Choosing among the T1 and T2′ conditions

Example 1: LiS⁻ at 1.79 Å (singlet), in 6-31G

LiS⁻, with its nuclei 1.79 Å apart along z. We keep 8 electrons in 16 localized RHF/6-31G orbitals, and freeze 12 core electrons. Filled in Hartree–Fock: 1 = σ(Li–S), 2 = πx(Li–S), 3 = πy(Li–S), 4 = sp(S). Empty: 5 = sp(Li), 6 = σ*(Li–S), 7 = πx*(Li–S), 8 = πy*(Li–S). Outer (empty, and beyond the valence shells): 9–12 = s, px, py, pz on Li; 13–16 = s, px, py, pz on S.

H is the Hamiltonian in these orbitals, defined by its integrals rounded to doubles, and E₀ is its lowest singlet energy, in this finite basis and not the continuum. Energies are in millihartree, measured from the Hartree–Fock energy, rounded to −404.93726 hartree. Hartree–Fock means the solution that our iterations reach, which need not be the lowest. Bounds are proved, rounding errors included, and other numbers are only computed. The bounds are rounded outwards, and the windows between them come from the printed numbers. A solve can stop short of its optimum, usually by under 0.1 millihartree, so two solves of the same program can differ slightly.

A lower bound L comes from a semidefinite program that writes H − L as a sum of squares, plus terms that vanish at this electron number and spin. The P, Q and G conditions supply the squares O†O in which O is a sum of terms a_p a_q (P), of terms a†_p a†_q (Q), or of terms a†_p a_q and a constant (G). The T2′ condition supplies (C + u)†(C + u) + (C + v)(C + v)†, whose three-body parts cancel. Here C is a sum of cubic terms a†_p a_q a_r, and u and v are sums of single annihilators. The T1 condition supplies C†C + CC† with C a sum of terms a_p a_q a_r. For a singlet, T1 and T2′ each split by the spin of C, into a doublet and a quartet part. The quartet part of T2′ has no u or v, so it is plain T2. The dual program minimizes the energy over one- and two-electron density matrices that give the vanishing terms a zero mean and no allowed square a negative one. No real state need have these relaxed density matrices. A square's mean is a quadratic form in its coefficients, so each condition says that this form's matrix has no negative eigenvalue. To write it, we normal-order the terms with respect to Hartree–Fock, and count distinct products of spin-orbital operators as orthonormal.

An upper bound comes from a trial state, for which we try two or more choices of orbitals and starting point, suggested by a rough solve with the whole T2′ doublet, and keep the most promising. Apart from the bound, we compute the state's second-order perturbation correction, from a random sample of its terms if there are too many to sum.

A selected-CI trial state of about 67,000 determinants in natural orbitals gives E₀ ≤ −75.25, and second-order perturbation theory would lower its energy by 0.02. P, Q and G give E₀ ≥ −87.95, so the window between the bounds is 12.70 wide.

P, Q, G and the whole T2′ doublet give E₀ ≥ −75.72, a window of 0.47. All of T1 and the T2 quartet add less than 0.01 to that.

In full, the cubic conditions have 1360 rows (T1 doublet), 560 rows (T1 quartet), 4096 rows (T2′ doublet) and 1920 rows (T2 quartet), one for each independent cubic term. We now start again without them, and add only some at a time, chosen by where their three orbital indices lie. Each round tries several additions, and keeps the one that gains most per new row. We stop after nine rounds, or sooner if we have fewer than four additions to try, or if what is left to gain is under 3% of the rise from our first bound to the whole T2′ doublet's. The sets of orbitals are these.
set | what it holds | orbitals
occupied | the filled orbitals | 1–4
empty | the empty orbitals | 5–16
π | the π bonds and antibonds | 2, 3, 7, 8
correlated | the orbitals whose occupation changes most in the trial state | 2–5

Before trying a change, we find the lowest and the fifth-lowest eigenvalue of the enlarged matrix at the present relaxed density matrices, in thousandths. A negative eigenvalue is a violation, and any above −0.05 is shown as 0.

For each cubic condition we consider all its rows, those with a repeated index, and those with at least one, two or three indices in each set. A round's candidates are the ones that would add at least 20 rows and at least 25% to our cubic rows, with only one of each size for each condition. If there are more than nine, we make a quick estimate of the lowest eigenvalue with each, and try the six with the lowest ratio of that to √(new rows), and three others at random.

Round 1. We try 9 of the 30 candidates.
addition | new rows | lowest eigenvalue | fifth
(a) T1 doublet, at least one index in the empty set | 1340 | −6.1 | −3.3
(b) T1 doublet, a repeated index | 240 | −2.3 | 0
(c) T1 doublet, in full | 1360 | −6.2 | −3.6
(d) T2′ doublet, all three indices in the correlated set | 64 | 0 | 0
(e) T2′ doublet, at least one index in the correlated set | 2368 | −8.9 | −6.3
(f) T2′ doublet, at least two indices in the empty set | 3456 | −8.6 | −3.9
(g) T2′ doublet, at least one index in the empty set | 4032 | −10.6 | −8.0
(h) T2′ doublet, in full | 4096 | −12.7 | −8.6
(i) T2 quartet, at least one index in the correlated set | 1128 | −3.1 | −2.1
Gains (here and below, from the unrounded bounds), largest first: (h) 12.2, (g) 11.7, (e) 8.0, (f) 7.0, (c) 3.6, (a) 3.4, (i) 2.3, (b) 0.02, (d) 0.00.
We add (e), which gives E₀ ≥ −79.99, a window of 4.74.

Round 2, with 2368 rows of T2′ doublet. We try 9 of the 14 candidates.
addition | new rows | lowest eigenvalue | fifth
(a) T1 doublet, in full | 1360 | −1.0 | −0.8
(b) T2′ doublet, all three indices in the empty set | 1331 | −1.7 | −0.8
(c) T2′ doublet, at least two indices in the empty set | 1694 | −5.0 | −2.0
(d) T2′ doublet, at least one index in the empty set | 1727 | −5.1 | −2.8
(e) T2′ doublet, at least one index in the π set | 728 | −2.8 | −1.2
(f) T2′ doublet, in full | 1728 | −5.1 | −2.8
(g) T2 quartet, all three indices in the empty set | 792 | 0 | 0
(h) T2 quartet, at least two indices in the empty set | 1632 | −0.5 | −0.4
(i) T2 quartet, in full | 1920 | −2.0 | −0.7
Gains, largest first: (d) 4.3, (f) 4.3, (c) 3.8, (b) 2.5, (e) 2.1, (i) 0.75, (a) 0.49, (h) 0.18, (g) 0.00.
We add (e), which gives E₀ ≥ −77.92, a window of 2.67.

Round 3, with 3096 rows of T2′ doublet. We try 9 of the 12 candidates.
addition | new rows | lowest eigenvalue | fifth
(a) T1 doublet, at least one index in the empty set | 1340 | −0.7 | −0.3
(b) T1 doublet, in full | 1360 | −0.7 | −0.3
(c) T2′ doublet, at least two indices in the empty set | 972 | −2.3 | −1.0
(d) T2′ doublet, at least one index in the empty set | 999 | −2.3 | −1.1
(e) T2′ doublet, in full | 1000 | −2.3 | −1.1
(f) T2 quartet, at least one index in the correlated set | 1128 | −0.1 | 0
(g) T2 quartet, all three indices in the empty set | 792 | 0 | 0
(h) T2 quartet, at least one index in the empty set | 1896 | −0.5 | −0.2
(i) T2 quartet, in full | 1920 | −0.5 | −0.2
Gains, largest first: (d) 2.2, (e) 2.2, (c) 1.9, (h) 0.20, (i) 0.20, (b) 0.16, (a) 0.15, (f) 0.00, (g) 0.00.
We add (d), which gives E₀ ≥ −75.72, a window of 0.47.

Example 2: thiozone, in 6-31G

The definitions and methods carry over from above, with every symbol now referring to this example.

Thiozone (S₃, SMILES S=S=S, with its heavy atoms numbered from the left). Its nuclei are fixed at these points, in Å:
S1 0 −1.636 0.341
S2 0 0 −0.682
S3 0 1.636 0.341
We keep 18 electrons in 24 localized RHF/6-31G orbitals, and freeze 30 core electrons. Filled in Hartree–Fock: 1 = s(S1), 2 = p(S1), 3 = σ(S1–S2), 4 = πx(S1–S2), 5 = sp(S2), 6 = σ(S2–S3), 7 = πx(S2–S3), 8 = s(S3), 9 = p(S3). Empty: 10 = σ*(S1–S2), 11 = πx*(S1–S2–S3), 12 = σ*(S2–S3). Outer (empty, and beyond the valence shells): 13–16 = s, px, py, pz on S1; 17–20 = s, px, py, pz on S2; 21–24 = s, px, py, pz on S3.

Energies are in millihartree, measured from the Hartree–Fock energy, rounded to −1192.33222 hartree.

A selected-CI trial state of about 1 million determinants in natural orbitals gives E₀ ≤ −214.6, and second-order perturbation theory would lower its energy by 2.8. P and G alone give E₀ ≥ −346.1, so the window between the bounds is 131.5 wide.

P, Q, G and the whole T2′ doublet give E₀ ≥ −220.8, a window of 6.2. With all of T1 and the T2 quartet as well, E₀ ≥ −220.7, a window of 6.1.

In full, the cubic conditions have 4600 rows (T1 doublet), 2024 rows (T1 quartet), 13824 rows (T2′ doublet) and 6624 rows (T2 quartet), one for each independent cubic term. The sets of orbitals are these.
set | what it holds | orbitals
occupied | the filled orbitals | 1–9
S3 | the orbitals that involve S3 | 6–9, 11, 12, 21–24
valence | the valence orbitals | 1–12
correlated | the orbitals whose occupation changes most in the trial state | 3, 4, 6, 7, 10–12

We also try Q in every round until we add it.

Round 1. We try Q and 9 of the 55 candidates.
addition | new rows | lowest eigenvalue | fifth
(a) Q, in full | 576 | −264.3 | −39.4
(b) T1 doublet, all three indices in the S3 set | 330 | −168.0 | −133.5
(c) T1 doublet, all three indices in the valence set | 572 | −239.6 | −50.2
(d) T1 doublet, all three indices in the correlated set | 112 | −83.0 | −24.6
(e) T1 doublet, at least one index in the correlated set | 2968 | −241.2 | −121.5
(f) T1 doublet, a repeated index | 552 | −242.2 | −241.6
(g) T1 quartet, at least two indices in the valence set | 1012 | −52.2 | −48.8
(h) T2′ doublet, all three indices in the S3 set | 1000 | −200.8 | −57.5
(i) T2′ doublet, all three indices in the valence set | 1728 | −286.0 | −274.2
(j) T2′ doublet, all three indices in the correlated set | 343 | −146.9 | −77.8
Gains (here and below, from the unrounded bounds), largest first: (a) 57.3, (i) 55.1, (e) 52.0, (c) 25.3, (h) 23.8, (f) 20.8, (b) 20.6, (g) 15.9, (j) 9.6, (d) 3.1.
We add (a), which gives E₀ ≥ −288.9, a window of 74.3.

Round 2, with 576 rows of Q. We try 9 of the 55 candidates.
addition | new rows | lowest eigenvalue | fifth
(a) T1 quartet, all three indices in the occupied set | 84 | 0 | 0
(b) T1 quartet, all three indices in the valence set | 220 | −6.0 | −0.8
(c) T2′ doublet, at least two indices in the occupied set | 4374 | −31.1 | −14.8
(d) T2′ doublet, at least one index in the occupied set | 10449 | −35.0 | −31.8
(e) T2′ doublet, all three indices in the S3 set | 1000 | −10.8 | −5.4
(f) T2′ doublet, all three indices in the valence set | 1728 | −22.6 | −17.3
(g) T2′ doublet, at least two indices in the valence set | 6912 | −36.0 | −26.9
(h) T2′ doublet, all three indices in the correlated set | 343 | −8.0 | −3.6
(i) T2′ doublet, at least two indices in the correlated set | 2842 | −19.4 | −16.7
Gains, largest first: (d) 64.7, (g) 54.7, (c) 32.7, (i) 14.0, (f) 11.7, (e) 5.6, (h) 0.26, (b) 0.21, (a) 0.00.
We add (g), which gives E₀ ≥ −234.2, a window of 19.6.

Round 3, with 576 rows of Q and 6912 rows of T2′ doublet. We try 9 of the 23 candidates.
addition | new rows | lowest eigenvalue | fifth
(a) T1 doublet, at least one index in the occupied set | 3480 | −1.5 | −1.1
(b) T2′ doublet, at least one index in the occupied set | 3888 | −4.4 | −3.6
(c) T2′ doublet, at least two indices in the S3 set | 2176 | −3.9 | −2.0
(d) T2′ doublet, at least one index in the S3 set | 5248 | −4.4 | −2.5
(e) T2′ doublet, at least one index in the valence set | 5184 | −5.1 | −3.9
(f) T2′ doublet, at least one index in the correlated set | 3024 | −4.7 | −2.4
(g) T2′ doublet, in full | 6912 | −5.2 | −4.1
(h) T2 quartet, at least one index in the occupied set | 5049 | −0.8 | −0.2
(i) T2 quartet, at least one index in the S3 set | 5350 | −0.9 | −0.2
Gains, largest first: (g) 13.4, (e) 13.2, (b) 11.8, (d) 8.6, (f) 8.5, (c) 5.8, (a) 0.44, (h) 0.20, (i) 0.12.
We add (b), which gives E₀ ≥ −222.4, a window of 7.8.

Example 3: thiozone with its S2–S3 bond stretched to 3.45 Å, in 6-31G

The definitions and methods carry over from above, with every symbol now referring to this example.

Thiozone (S₃, SMILES S=S=S, with its heavy atoms numbered from the left), with its S2–S3 bond stretched from 1.93 to 3.45 Å. Its nuclei are fixed at these points, in Å:
S1 0.201 −2.057 0
S2 −0.923 −0.488 0
S3 0.721 2.545 0
We keep 18 electrons in 24 localized RHF/6-31G orbitals, and freeze 30 core electrons. Filled in Hartree–Fock: 1 = s(S1), 2 = p(S1), 3 = σ(S1–S2), 4 = πz(S1–S2), 5 = s(S2), 6 = p(S2), 7 = s(S3), 8 = p(S3), 9 = pz(S3). Empty: 10 = σ*(S1–S2), 11 = πz*(S1–S2), 12 = p′(S3). Outer (empty, and beyond the valence shells): 13–16 = s, px, py, pz on S1; 17–20 = s, px, py, pz on S2; 21–24 = s, px, py, pz on S3.

Energies are in millihartree, measured from the Hartree–Fock energy, rounded to −1192.29100 hartree.

A selected-CI trial state of about 1 million determinants in localized orbitals gives E₀ ≤ −261.3, and second-order perturbation theory would lower its energy by 1.5. P, Q and G give E₀ ≥ −327.8, so the window between the bounds is 66.5 wide.

P, Q, G and the whole T2′ doublet give E₀ ≥ −268.7, a window of 7.4. With all of T1 and the T2 quartet as well, E₀ ≥ −267.7, a window of 6.4.

In full, the cubic conditions have 4600 rows (T1 doublet), 2024 rows (T1 quartet), 13824 rows (T2′ doublet) and 6624 rows (T2 quartet), one for each independent cubic term. The sets of orbitals are these.
set | what it holds | orbitals
occupied | the filled orbitals | 1–9
valence | the valence orbitals | 1–12
empty | the empty orbitals | 10–24
correlated | the orbitals whose occupation changes most in the trial state | 2–4, 6, 8, 10–12

Round 1. We try 9 of the 55 candidates.
addition | new rows | lowest eigenvalue | fifth
(a) T1 doublet, all three indices in the valence set | 572 | −14.9 | −5.6
(b) T1 doublet, all three indices in the correlated set | 168 | −9.0 | 0
(c) T2′ doublet, at least two indices in the occupied set | 4374 | −41.5 | −17.5
(d) T2′ doublet, all three indices in the valence set | 1728 | −49.5 | −28.8
(e) T2′ doublet, at least two indices in the valence set | 6912 | −64.3 | −42.3
(f) T2′ doublet, all three indices in the correlated set | 512 | −39.3 | −17.8
(g) T2′ doublet, at least two indices in the correlated set | 3584 | −52.9 | −27.9
(h) T2′ doublet, a repeated index | 1680 | −38.1 | −10.1
(i) T2 quartet, at least one index in the empty set | 6300 | −10.8 | −7.2
Gains (here and below, from the unrounded bounds), largest first: (e) 46.0, (c) 19.0, (g) 14.4, (i) 13.2, (h) 7.8, (d) 7.5, (f) 1.4, (a) 0.40, (b) 0.04.
We add (e), which gives E₀ ≥ −281.9, a window of 20.6.

Round 2, with 6912 rows of T2′ doublet. We try 9 of the 23 candidates.
addition | new rows | lowest eigenvalue | fifth
(a) T1 doublet, at least one index in the occupied set | 3480 | −5.2 | −3.8
(b) T1 doublet, at least two indices in the valence set | 2300 | −5.1 | −3.9
(c) T1 doublet, at least one index in the valence set | 4028 | −5.2 | −4.1
(d) T1 doublet, at least one index in the empty set | 4360 | −5.3 | −4.1
(e) T1 doublet, at least one index in the correlated set | 3240 | −4.8 | −2.7
(f) T2′ doublet, at least one index in the correlated set | 3456 | −4.8 | −3.6
(g) T2 quartet, at least one index in the occupied set | 5049 | −2.0 | −0.6
(h) T2 quartet, at least one index in the valence set | 5832 | −2.1 | −0.7
(i) T2 quartet, in full | 6624 | −2.2 | −0.7
Gains, largest first: (f) 9.2, (d) 2.8, (c) 2.7, (a) 1.8, (b) 1.6, (e) 1.6, (i) 0.97, (h) 0.95, (g) 0.89.
We add (f), which gives E₀ ≥ −272.6, a window of 11.3.

Round 3, with 10368 rows of T2′ doublet. We try 9 of the 14 candidates.
addition | new rows | lowest eigenvalue | fifth
(a) T1 doublet, at least one index in the occupied set | 3480 | −4.3 | −3.2
(b) T1 doublet, at least one index in the valence set | 4028 | −4.3 | −3.4
(c) T1 doublet, at least two indices in the empty set | 3145 | −1.5 | −0.1
(d) T1 doublet, at least one index in the empty set | 4360 | −4.3 | −3.3
(e) T1 doublet, at least one index in the correlated set | 3240 | −4.0 | −2.3
(f) T1 doublet, in full | 4600 | −4.3 | −3.4
(g) T2′ doublet, in full | 3456 | −2.1 | −1.7
(h) T2 quartet, at least two indices in the empty set | 4545 | −0.2 | 0
(i) T2 quartet, in full | 6624 | −0.4 | 0
Gains, largest first: (g) 3.9, (f) 1.9, (d) 1.8, (b) 1.7, (a) 1.3, (e) 0.94, (c) 0.05, (i) 0.03, (h) 0.01.
We add (g), which gives E₀ ≥ −268.7, a window of 7.4.